The transverse-field Ising model on a ring of 16, at Γ = 4

With Pauli matrices on 16 sites, H = C − Γ Σ Xᵢ and C = Σ J ZᵢZⱼ over 16 bonds:
J = 1 on 1–2, 1–16, 2–3, 3–4, 4–5, 5–6, 6–7, 7–8, 8–9, 9–10, 10–11, 11–12, 12–13, 13–14, 14–15, 15–16
Bound the lowest energy E₀.

Bounds are rounded outwards (lower ones down, upper ones up), and the values g(b) are rounded down before they are summed. Errors come from the printed bounds.

C is least, −16, in 2 configurations, such as {1,3,5,7,9,11,13,15} down. So −16 − 16×4 = −80 ≤ E₀ ≤ −64, the energy with every X = 1. Give each site half of its bonds' energy, of size at most ½Σ|J|. Xᵢ anticommutes with that, so E₀ ≥ −16×√(4² + 1²) ≥ −65.970.

No off-diagonal element is positive, so E₀ ≥ min Hψ/ψ over configurations, for any ψ > 0 (Barta). Take ψ = r^(C/2) with r = 0.8836. If flipping site i raises C by 2bᵢ, then Hψ/ψ = Σ g(bᵢ) with g(b) = −b/2 − 4×0.8836ᵇ, which is at least −4.123 at b = 2, −4 at 0, −4.124 at −2. The worst configuration at each value of C:
C | configurations | down spins of the worst | Hψ/ψ
−16 | 2 | {1,3,5,7,9,11,13,15} | 16g(2) ≥ −65.968
−12 | 240 | {1,3,5,7,9,11,13} | 13g(2) + 2g(0) + g(−2) ≥ −65.723
−8 | 3640 | {1,3,5,7,9,11} | 11g(2) + 2g(0) + 3g(−2) ≥ −65.725
−4 | 16,016 | {1,3,5,7,9} | 9g(2) + 2g(0) + 5g(−2) ≥ −65.727
0 | 25,740 | {1,3,5,7} | 7g(2) + 2g(0) + 7g(−2) ≥ −65.729
4 | 16,016 | {1,3,5} | 5g(2) + 2g(0) + 9g(−2) ≥ −65.731
8 | 3640 | {1,3} | 3g(2) + 2g(0) + 11g(−2) ≥ −65.733
12 | 240 | {1} | g(2) + 2g(0) + 13g(−2) ≥ −65.735
16 | 2 | {} | 16g(−2) ≥ −65.984
So Barta's bound is E₀ ≥ −65.984.

The eigenvector certifies −65.00397 ≤ E₀ ≤ −65.00396. It has mean X ≈ 0.98, and weight ≈ 0.00023 on the 2 minima of C. Optimized Barta and Rayleigh bounds, with sizes counted after symmetry, and errors from that upper end relative to the 1.00396 that it gains below −64:
  log ψ ∝ C (1 parameter): −65.970 (96.2%) and −64.9999 (0.40%)
  + ZᵢZⱼ at distance 2 (2 parameters): −65.108 (10%) and −65.00390 (<0.01%)
  + all ZᵢZⱼ (8 parameters, 0.1 s): −65.0127 (0.87%) and −65.00396 (<0.01%)
Minimizing ⟨H⟩ subject only to ⟨O†O⟩ ≥ 0 needs no enumeration. It gives −65.0121 (0.81%; 25 moments) with O spanned by 1 and single Paulis, −65.0121 (0.81%; 39 moments) with bond ZZ too and −65.00399 (<0.01%; 174 moments, 0.2 s) with all bond strings.

The two simple lower bounds at other fields, each retuned:
Γ | anticommutation ≥ | r | Barta ≥ | E₀ ≤
0.25 | −16.50 | 0.351 | −16.50 | −16.25
1 | −22.63 | 0.644 | −22.64 | −20.40
3 | −50.60 | 0.849 | −50.60 | −49.34
10 | −160.80 | 0.9513 | −160.81 | −160.40